Bounds on ground-state correlations in the spinless t–V model on the zigzag ladder at n = 1/2

Spinless fermions move on an infinite one-dimensional lattice. The bonds are of two types:
  α (first neighbours): j–(j+1), with t = 1, V = −1
  β (second neighbours): j–(j+2), with t = −0.5, V = −0.5
Each site has four bonds.

  H = Σ_bonds [−t T_ij + V q_i q_j],

with T_ij = c†_i c_j + h.c. and q_i = n_i − ½. There are n = 1/2 fermions per site, and e is the ground-state energy per site. What can be proved about ⟨q_0 q_1⟩ and ⟨T_01⟩ and about other local means, in any ground state averaged over the translations and point symmetries of H?

Bounds and proved ranges are rounded outwards (lower ends down, upper ends up). Percentages and ratios come from the printed numbers.

The state's expectation values (moments) have the given density, and obey four more kinds of constraint. Minimizing and maximizing a mean over all symmetric moments that do so is a semidefinite program, whose dual certifies the range.

Positivity: ⟨O†O⟩ ≥ 0 for every O on one bond, and for all linear combinations of the following. Operators are taken from windows: those of radius 0 to 7, counted in bonds, around the site 0 hold 1, 5, 9, 13, 17, 21, 25 and 29 sites. The largest supplies c_i. That of radius 5 supplies n_i; c†_i c_j; c_i c_j; q_i c_j. Here a pair i, j is a bond. Adjoints are included. Positivity is also imposed for all O on the sites 0 1 2 3 4 5. These involve 636 moments and give e ≥ −0.5875.

Energy: a ground state lies below every trial state. Uncorrelated sites, filled at random, have energy 0. A Hartree–Fock state with about equal densities on all sites gives e ≤ −0.5527. A matrix-product state of bond dimension 16 gives e ≤ −0.5597. So the moments' energy is held below −0.5597.

Stationarity: ⟨[H, O]⟩ = 0 for every number-conserving O. A search among O of low degree gave five independent equations with no new moments, raising the bound to −0.5871.

Stability: the state is a ground state of H − μN for some chemical potential μ, so ⟨O†[H − μN, O]⟩ ≥ 0. This is imposed for linear combinations of one-site operators from the window of radius 5. Since μ is unknown, they have to conserve N. For Hermitian O it is the sum rule ⟨[O, [H, O]]⟩ ≥ 0:
  O = q_0 gives 2⟨T_01⟩ − ⟨T_02⟩ ≥ 0.

The table has the proved ranges as constraints are added, and then as some are weakened again.
constraints | ⟨q_0 q_1⟩ | ⟨T_01⟩ | seconds
single bonds and energy | −0.250 to 0.250 | −0.044 to 1.000 | <0.1
positivity and energy | −0.081 to 0.091 | 0.309 to 0.603 | 7
+ stationarity | −0.074 to 0.089 | 0.309 to 0.603 | 7
+ stability | −0.074 to 0.089 | 0.309 to 0.603 | 7
all four, with the mean-field ceiling −0.5527 | −0.082 to 0.100 | 0.290 to 0.618 | 6
no energy ceiling | −0.159 to 0.250 | −0.006 to 0.635 | 4
no energy ceiling and no stability | −0.163 to 0.250 | −0.636 to 0.635 | 5
For ⟨q_0 q_1⟩, stationarity narrows the range by 5.2%. With no ceiling it is 2.5 times as wide. For ⟨T_01⟩, stationarity leaves the range as it is. With no ceiling it is 2.2 times as wide, and there stability cuts 50% of the range.

With all constraints, the proved ranges are these, beside uncertified values.
mean | bonds apart | proved range | best trial state | mean field
⟨T_01⟩ | 1 | 0.309 to 0.603 | 0.484 | 0.523
⟨T_02⟩ | 1 | −0.376 to −0.047 | −0.223 | −0.208
⟨T_03⟩ | 2 | −0.309 to 0.105 | −0.236 | −0.288
⟨T_04⟩ | 2 | −0.135 to 0.284 | 0.002 | 0.00009
⟨T_06⟩ | 3 | −0.269 to 0.236 | −0.120 | −0.178
⟨T_05⟩ | 3 | −0.268 to 0.198 | −0.032 | −0.008
⟨T_08⟩ | 4 | −0.274 to 0.257 | 0.0005 | 0.0003
⟨T_07⟩ | 4 | −0.234 to 0.277 | −0.053 | −0.119
⟨q_0 q_1⟩ | 1 | −0.074 to 0.089 | −0.034 | −0.068
⟨q_0 q_2⟩ | 1 | −0.028 to 0.108 | −0.004 | −0.011
⟨q_0 q_3⟩ | 2 | −0.048 to 0.117 | −0.019 | −0.021
⟨q_0 q_4⟩ | 2 | −0.066 to 0.124 | −0.013 | 0.000
⟨q_0 q_6⟩ | 3 | −0.100 to 0.134 | −0.012 | −0.008
⟨q_0 q_5⟩ | 3 | −0.087 to 0.131 | −0.012 | −0.00002
⟨q_0 q_8⟩ | 4 | −0.112 to 0.136 | −0.006 | 0.000
⟨q_0 q_7⟩ | 4 | −0.108 to 0.136 | −0.009 | −0.004

The ranges exclude none of the mean-field values. The energy itself is known to 4.9% of the 0.5597 gained over the uncorrelated sites: −0.5871 ≤ e ≤ −0.5597.